Inner projections for two anyons with statistics parameter 1/2 in a trap, with softened dipolar repulsion

Two anyons in a plane gain the phase exp(iπα), α = 1/2, on exchange, and their wavefunction vanishes at contact. They have H = ½(p₁² + p₂² + r₁² + r₂²) + V in oscillator units, with V = 30/(1 + r³) at distance r. E is the lowest level with relative angular momentum −2 + α and an unexcited centre of mass.

Bounds are rounded outwards (lower ones down, upper ones up). Gaps come from the printed numbers.

Write the state as f(r) times the free r^(3/2) exp(−r²/4). On f, H = 7/2 + K + V, and means ⟨…⟩ have the weight r⁴ exp(−r²/2). Here Krᵏ = k rᵏ − k(k + 3) rᵏ⁻², so Kr² = −10 + 2r² and Kr³ = −18r + 3r³. Its levels are 0, 2, 4, 6, … ⟨Krᵏ⟩ = 0 and ⟨r⟩ = μ = (8/3)√(2/π) ≈ 2.127692 give ⟨r²⟩ = 5, ⟨r³⟩ = 6μ, ⟨r⁴⟩ = 35, ⟨r⁵⟩ = 48μ, ⟨r⁶⟩ = 315, ⟨r⁷⟩ = 480μ, ⟨r⁸⟩ = 3465 and ⟨r⁹⟩ = 5760μ.

Schwarz's inequality gives V ≥ |g⟩⟨g|/⟨g²/V⟩ for any g. Choosing g = (K − ε)f makes this weaker repulsion solvable: it lifts as many of K's levels above ε as the quadratic form G = ⟨fg⟩ + ⟨g²/V⟩ has negative directions. Try f = 1, with Kf = 0 and 1/V = (1 + r³)/30:
⟨(1 + r³)f²⟩ = ⟨1 + r³⟩ = 1 + 6μ.
So G ≈ 0.45887ε² − ε, negative from 0 to 2.179. K's next level is 2, so this proves only E − 7/2 ≥ 2.

At ε = 2.115, two levels must be lifted:
f = 1 − 0.14r² + 0.0026r³
g = −0.715 − 0.0468r + 0.0161r² + 0.002301r³
⟨fg⟩ ≈ −0.2542
⟨g²/V⟩ ≈ 0.2032;
f = 1 − 0.95r² − 0.19r³
g = 7.385 + 3.42r + 0.10925r² − 0.16815r³
⟨fg⟩ ≈ ⟨7.385 + 3.42r − 6.9065r² − 4.8203r³ − 0.7535875r⁴ + 0.138985r⁵ + 0.0319485r⁶⟩ ≈ −83.5248
⟨g²/V⟩ ≈ ⟨1.817941 + 1.68378r + 0.4436674r² + 1.760064r³ + 1.64584r⁴ + 0.4424427r⁵ − 0.05693437r⁶ − 0.03794035r⁷ − 0.001224693r⁸ + 0.0009424808r⁹⟩ ≈ 83.5033.
G ≈ [[−0.0510, −7.92×10⁻⁵], [−7.92×10⁻⁵, −0.0215]] is negative definite, so E − 7/2 ≥ 2.115. Bazley's projection on 1, 2, 4, 8 and 16 of K's eigenfunctions gives 2.000, 2.097, 2.1159, 2.11963 and 2.11980854.

Building f from the first n of 1, r², r³, …, with Rayleigh–Ritz in the same, encloses E − 7/2. Gaps are relative to V's shift of this level, about 2.12.
n | lower | upper | gap | time
2 | 2.097 | 2.149 | 2.5% | 10 ms
3 | 2.1153 | 2.1222 | 0.33% | 10 ms
4 | 2.11923 | 2.11994 | 0.033% | 10 ms
6 | 2.119792 | 2.119818 | 0.0012% | 20 ms
8 | 2.1198031 | 2.1198099 | 0.00032% | 40 ms
12 | 2.119808913 | 2.119809009 | 4.5×10⁻⁶% | 70 ms
So 5.619808913 ≤ E ≤ 5.619809009.